Three bosons in a row of four wells, in one dimension

Three bosons (ħ = m = 1) move in the continuum on the whole line, in the potential v(x) = −5 exp(−(x + 3.75)²) − 5 exp(−(x + 1.25)²) − 5 exp(−(x − 1.25)²) − 5 exp(−(x − 3.75)²). They have the Gaussian repulsion w(r) = 2 exp(−r²). E is the lowest level, and E′ the second level.

Bounds, including those on v, orbital energies and Onsager's cost, are rounded outwards (lower ones down, upper ones up). Gaps come from the printed numbers.

Cutting the line at ±7 with Neumann conditions can only lower E, and v ≥ −0.001 outside. With one, two or three particles out there, their repulsion dropped and the rest bounded as below, the energy is at least −7.553 − 0.001 = −7.554, −3.826 − 2 × 0.001 = −3.828 or −3 × 0.001 = −0.003. So a lower bound for |x| < 7 holds on the whole line, up to −7.554.

Inside the cuts, orbitals 1 to 4 have energies of at least −3.826, −3.741, −3.637, −3.575. Dropping w gives E ≥ −3 × 3.826 = −11.478.

Onsager: w is positive definite, so the three particles with countercharges 0.6, 0.6, 0.6 and 0.6 at −3.75, −1.25, 1.25 and 3.75 have energy ≥ 0, self-terms included. In place of their repulsion, v gains 0.6w(|x + 3.75|) + 0.6w(|x + 1.25|) + 0.6w(|x − 1.25|) + 0.6w(|x − 3.75|), at a cost of ½(3 + 0.6² + 0.6² + 0.6² + 0.6²)w(0) + 1.08w(2.5) + 0.72w(5) + 0.36w(7.5) ≤ 4.445. The new levels inside the cuts give E ≥ −3 × 2.846 − 4.445 = −12.983, worse than dropping w.

A preliminary trial state gives E ≤ −11.14. Bazley's inequality w ≥ P[P(w + c)⁻¹P]⁻¹P − c holds for any projection P and shift c > 0. If P keeps the orbital products with energy under the cutoff −11.14 + 3c, all others stay at or above −11.14, and a finite matrix gives the bound. Projected singly, the pairs in the orbitals (1,1,1), even or odd under exchange, would trade means for harmonic means:
pair | number | ⟨w⟩ | 1/⟨1/(w + 0.05)⟩ − 0.05
(1,1) even | 3 | 0.537 | 0.045
First order is about −11.478 + 3 × 0.537 ≈ −9.867. The cutoff −10.99 keeps 13 states and gives −11.273. The best trial state's main configurations in the first eight orbitals have these uncertified weights.
orbitals | energy | in that matrix's lowest state | in the best trial state
(1,1,3) | −2 × 3.826 − 3.637 = −11.289 | 0.3157 | 0.3180
(1,1,1) | −3 × 3.826 = −11.478 | 0.5721 | 0.2228
(1,2,2) | −3.826 − 2 × 3.741 = −11.308 | 0.0934 | 0.1589
(2,3,4) | −3.741 − 3.637 − 3.575 = −10.953 | left out | 0.1174
(1,4,4) | −3.826 − 2 × 3.575 = −10.976 | left out | 0.0727
(1,2,4) | −3.826 − 3.741 − 3.575 = −11.142 | 0.0019 | 0.0600
(3,3,3) | −3 × 3.637 = −10.911 | left out | 0.0405
all others | – | 0.0169 | 0.0097

Rayleigh–Ritz with walls at ±7 gives upper bounds, and gaps are relative to w's effect, 0.329.
c | cutoff | Neumann states | lower | upper | gap | time
0.05 | −10.99 | 13 | −11.28 | −10.86 | 128% | 80 ms
0.7 | −9.04 | 36 | −11.159 | −11.144 | 4.6% | 0.097 s
1.5 | −6.64 | 112 | −11.1503 | −11.1491 | 0.36% | 0.12 s
3 | −2.14 | 407 | −11.14966 | −11.14944 | 0.067% | 0.27 s
5 | 3.86 | 1079 | −11.149528 | −11.149498 | 0.0091% | 1.1 s
With fewer states, Neumann cuts at ±4 give −11.982 inside but only −14.100 outside, and walls there give −10.018. Neumann cuts at ±5 give −11.248 inside and −8.648 outside, and walls there give −11.071. Altogether −11.149528 ≤ E ≤ −11.149498.

The same method encloses the other states.
state | bound without w (inside the cuts) | main orbitals and weight | lower | upper | minus E
second level | −11.393 | (2,2,2), 35% | −11.063714 | −11.063676 | [0.085784, 0.085852]
third level | −11.308 | (1,3,3), 29% | −10.966384 | −10.966345 | [0.183114, 0.183183]

Other repulsions give:
w | E | E′ − E
0.2 exp(−r²) | [−11.35978, −11.35974] | [0.09055, 0.09062]
0.5 exp(−r²) | [−11.27281, −11.27274] | [0.07905, 0.07917]
exp(−r²) | [−11.20852, −11.20844] | [0.07548, 0.07565]
3 exp(−r²) | [−11.11437, −11.11388] | [0.09818, 0.09942]